The magnetization curve of a spin-(½, 3/2, ½, ½) Heisenberg strip with four sites, one triangle and two pendant spins per cell

Each cell n ∈ ℤ has spins aₙ, bₙ, cₙ and dₙ of lengths ½, 3/2, ½ and ½ (ħ = 1), and

H = H₀ − h Sᶻ_total, with H₀ = Σₙ [0.5 (aₙ·bₙ + bₙ·cₙ + bₙ·dₙ + dₙ·bₙ₊₁) + dₙ·dₙ₊₁].

Bound M, the ground state's Sᶻ per cell, for h ≥ 0.

Bounds on energies, M and h are rounded outwards (lower ones down, upper ones up). Widths come from the printed bounds.

Let e(h) be the ground-state energy per cell. At h = 1.5, the translates of

K = 0.5 a₂·b₂ + 0.5 b₂·c₂ + 0.5 b₂·d₂ + 0.5 d₁·b₂ + d₁·d₂ − 1.5 aᶻ₂ − 1.5 bᶻ₂ − 1.5 cᶻ₂ − 0.75 dᶻ₁ − 0.75 dᶻ₂

add up to H. The lowest sectors of K begin at −2.764 for total Sᶻ = ½ (15 states), −3.5 for 3/2 (11), −3.75 for 5/2 (5) and −2.75 for 7/2 (1). So e(1.5) ≥ −3.75.

Below, L ≤ e comes in the same way from clusters of up to ten spins, with optimized weights. These are separate certificates, which are not printed, and L(1.5) = −3.55 improves on the bound from K. A matrix-product state with ⟨H₀⟩ ≤ ε and magnetization m (both rounded safely) gives e ≤ U = ε − hm, rounded up. Reversing all spins shows that M ≥ 0 for h > 0. A ground state at h is a trial state at h′, so (h′ − h)M ≤ U(h) − L(h′), and the best h′ on each side gives the last column. A cluster certificate proves M = 3 for h > 3.501.

h | ε | m | U | L | proved M
0 | −1.9504 | 0 | −1.9504 | −1.972 | within ±0.29
0.3 | −1.8876 | 0.3333 | −1.9875 | −2.035 | 0.05 to 0.64
0.6 | −1.8274 | 0.5 | −2.1274 | −2.178 | 0.30 to 1.10
0.9 | −1.0455 | 1.5 | −2.3955 | −2.457 | 0.72 to 1.69
1.2 | −1.0455 | 1.5 | −2.8455 | −2.902 | 1.29 to 2.35
1.5 | 0.1937 | 2.4552 | −3.4891 | −3.55 | 1.95 to 2.60
1.8 | 0.2646 | 2.5 | −4.2354 | −4.293 | 2.28 to 2.65
2.1 | 0.3494 | 2.5432 | −4.9913 | −5.05 | 2.40 to 2.69
2.4 | 0.4568 | 2.5909 | −5.7613 | −5.823 | 2.45 to 2.73
2.7 | 0.5946 | 2.6449 | −6.5466 | −6.617 | 2.50 to 2.79
3 | 0.7843 | 2.7113 | −7.3496 | −7.417 | 2.55 to 2.84
3.3 | 1.0889 | 2.8076 | −8.1761 | −8.217 | 2.61 to 2.92
3.6 | 1.75 | 3 | −9.05 | −9.05 | 3

The trial states stay at m ≈ 3/2 (1/2 of saturation) from h = 0.9 to 1.2, but with U − L up to 0.0615 there, M is held only loosely. The trial state at h = 0.9 has, averaged over n, ⟨aᶻₙ⟩ = 0.244, ⟨bᶻₙ⟩ = 0.998, ⟨cᶻₙ⟩ = 0.244, ⟨dᶻₙ⟩ = 0.013, ⟨aₙ·bₙ⟩ = −0.458, ⟨bₙ·cₙ⟩ = −0.458, ⟨bₙ·dₙ⟩ = −0.283, ⟨dₙ·bₙ₊₁⟩ = −0.283 and ⟨dₙ·dₙ₊₁⟩ = −0.304.

At h = 1.2, the rows 0.9 and 1.5 give (−2.457 + 2.8455)/0.3 ≤ M ≤ (−2.8455 + 3.55)/0.3. That interval depends on the cluster (a run of sites in the order a₁, b₁, c₁, d₁, a₂, …) as follows.

best of up to three clusters of each length, by the sum of both L | L(0.9) | L(1.5) | M(1.2) | width, as a part of saturation | time
d₁…d₂ | −2.60001 | −3.75 | 0.81 to 3 | 73% | 0.06 s
c₁…d₂ | −2.60001 | −3.75001 | 0.81 to 3 | 73% | 0.07 s
c₁…a₃ | −2.60001 | −3.75001 | 0.81 to 3 | 73% | 0.1 s
a₁…d₂ | −2.60001 | −3.75001 | 0.81 to 3 | 73% | 0.4 s
d₁…d₃ | −2.457 | −3.55 | 1.29 to 2.35 | 35% | 0.8 s

The rounded table can't prove an exactly flat plateau, but it limits how wide one can be. A state of magnetization M has ⟨H₀⟩ ≥ L + hM for every row of the first table. To be a ground state it must lie at or below every trial energy, which is possible only between the fields listed here for chosen values of M.

M | ⟨H₀⟩ ≥ | lowest h | highest h
0 | −1.972 | 0 | (−1.8876 + 1.972)/0.3333 ≤ 0.26
1 | −1.557 | (−1.557 + 1.8274)/(1 − 0.5) ≥ 0.54 | (−1.0455 + 1.557)/(1.5 − 1) ≤ 1.03
3/2 | −1.102 | (−1.102 + 1.8274)/(1.5 − 0.5) ≥ 0.72 | (0.1937 + 1.102)/(2.4552 − 1.5) ≤ 1.36
2 | −0.502 | (−0.502 + 1.0455)/(2 − 1.5) ≥ 1.08 | (0.1937 + 0.502)/(2.4552 − 2) ≤ 1.53